Low levels of a sum of inverse powers, bounded by tangent power laws

In the continuum in three dimensions, H = −∇² + V(r) (ħ = 1, mass ½), with V(r) = −1/√r − 2/r. A level (n,ℓ) has n radial nodes and angular momentum ℓ. Bound (0,0), (0,1), (1,0), (0,3), (2,0), (1,2), (0,4), (2,1) and (1,3), with errors relative to each level's binding energy.

Bounds are rounded outwards (lower ones down, upper ones up). Errors and gaps come from the printed numbers.

Here V′ = 2/r² + 0.5/r^(3/2) is positive, and V″ = −4/r³ − 0.75/r^(5/2). If V is a convex function of h(r), each tangent c + a h lies below V and bounds every level from below, by min–max. Concavity gives upper bounds. Any contact radius t is valid. The tables round the best t, and give the tangent's a and c, the level in the potential a h, and the bound that results. Errors are measured from the middle of the node count's intervals, in the last table.

For h = −1/r, rV″ + 2V′ = 0.25/r^(3/2) is positive, so V is convex in h. Then a = 2 + 0.5√t and c = −0.5/√t. The Coulomb levels give E ≥ c − 0.25a²/N², with N = n + ℓ + 1. This is best where t³V′ = 2t + 0.5t^(3/2) equals 2N².
level | N | t | a | c | level of a h | lower | error
(0,0) | 1 | 0.82 | 2.45277 | −0.5522 | −1.5040 | −2.057 | 3.3%
(0,1) | 2 | 2.8 | 2.8367 | −0.2988 | −0.5029 | −0.802 | 2.3%
(1,0) | 2 | 2.8 | 2.8367 | −0.2988 | −0.5029 | −0.802 | 6.9%
(0,3) | 4 | 9.1 | 3.5083 | −0.16575 | −0.19232 | −0.3581 | 1.4%
(2,0) | 3 | 5.6 | 3.1832 | −0.2113 | −0.2815 | −0.493 | 8.9%
(1,2) | 4 | 9.1 | 3.5083 | −0.16575 | −0.19232 | −0.359 | 4.6%
(0,4) | 5 | 13.1 | 3.8097 | −0.13814 | −0.14514 | −0.2833 | 1.2%
(2,1) | 4 | 9.1 | 3.5083 | −0.16575 | −0.19232 | −0.359 | 7.6%
(1,3) | 5 | 13.1 | 3.8097 | −0.13814 | −0.14514 | −0.2833 | 3.6%

For h = r², rV″ − V′ = −6/r² − 1.25/r^(3/2) is negative, so V is concave in h. Then a = 1/t³ + 0.25/t^(5/2) and c = −3/t − 1.25/√t. The oscillator gives E ≤ c + M√a, with M = 4n + 2ℓ + 3. This is best where t³V′ = 2t + 0.5t^(3/2) equals 0.5M².
level | M | t | a | c | level of a h | upper | error
(0,0) | 3 | 1.7 | 0.2699 | −2.723 | 1.559 | −1.16 | 42%
(0,1) | 5 | 4.1 | 0.021854 | −1.3490 | 0.7392 | −0.609 | 22%
(1,0) | 7 | 7.3 | 0.004307 | −0.8736 | 0.4594 | −0.414 | 45%
(0,3) | 9 | 11.1 | 0.0013402 | −0.64546 | 0.32948 | −0.315 | 11%
(2,0) | 11 | 15.3 | 0.0005522 | −0.5156 | 0.2585 | −0.257 | 43%
(1,2) | 11 | 15.3 | 0.0005522 | −0.5156 | 0.2585 | −0.257 | 25%
(0,4) | 11 | 15.3 | 0.0005522 | −0.5156 | 0.2585 | −0.257 | 8.2%
(2,1) | 13 | 20 | 0.000264754 | −0.42951 | 0.21153 | −0.217 | 35%
(1,3) | 13 | 20 | 0.000264754 | −0.42951 | 0.21153 | −0.217 | 21%

For h = −1/√r, rV″ + 3V′/2 = −1/r² is negative, so V is concave in h. Then a = 4/√t + 1 and c = 2/t. By scaling, E ≤ c + ε a^(4/3), where ε is a node-count bound for −∇² − 1/√r.
level | ε | t | a | c | level of a h | upper | error
(0,0) | −0.43804 | 1 | 5.000 | 2.000 | −3.745 | −1.74 | 13%
(0,1) | −0.28661 | 3.1 | 3.2718 | 0.6452 | −1.3921 | −0.746 | 4.9%
(1,0) | −0.2632 | 3.9 | 3.0255 | 0.5128 | −1.1517 | −0.638 | 15%
(0,3) | −0.184 | 9.6 | 2.2910 | 0.20833 | −0.55571 | −0.3473 | 1.7%
(2,0) | −0.19755 | 8 | 2.4142 | 0.2500 | −0.6398 | −0.389 | 14%
(1,2) | −0.17681 | 10.5 | 2.2344 | 0.1905 | −0.5165 | −0.326 | 5.0%
(0,4) | −0.15917 | 13.6 | 2.08465 | 0.14706 | −0.42388 | −0.2768 | 1.2%
(2,1) | −0.16941 | 11.7 | 2.1694 | 0.1709 | −0.4758 | −0.304 | 8.9%
(1,3) | −0.15423 | 14.7 | 2.0433 | 0.13605 | −0.39989 | −0.2638 | 3.5%

A validated node count gives the true levels. They are shown with the gap between the best bounds above, the uncertified mean radius, and the local power 1 + rV″/V′ there:
level | E between | envelope gap | ⟨r⟩ | power
(0,0) | −1.9910 and −1.9909 | 16% | 1.22 | −0.89
(0,1) | −0.7841 and −0.7840 | 7.1% | 3.51 | −0.84
(1,0) | −0.7501 and −0.7500 | 22% | 4.38 | −0.83
(0,3) | −0.35318 and −0.35317 | 3.1% | 10.2 | −0.78
(2,0) | −0.4529 and −0.4528 | 23% | 8.96 | −0.79
(1,2) | −0.34333 and −0.34332 | 9.6% | 12.1 | −0.77
(0,4) | −0.28004 and −0.28003 | 2.3% | 14.4 | −0.76
(2,1) | −0.33374 and −0.33373 | 16% | 13.6 | −0.76
(1,3) | −0.27348 and −0.27347 | 7.1% | 16.6 | −0.75

Of the eight steps between these levels in order of energy, the envelopes prove (0,0) < (0,1), (1,0) < (2,0), (2,0) < (0,3) and (2,1) < (0,4). Convexity in −1/r itself (Baumgartner–Grosse–Martin) puts (1,0) above (0,1), (1,2) above (0,3), (2,1) above (1,2) and (1,3) above (0,4), in fact by 0.034, 0.0099, 0.0096 and 0.0066. Concavity in r² puts (2,0) below (1,2), (1,2) below (0,4) and (2,1) below (1,3), in fact by 0.11, 0.063 and 0.060.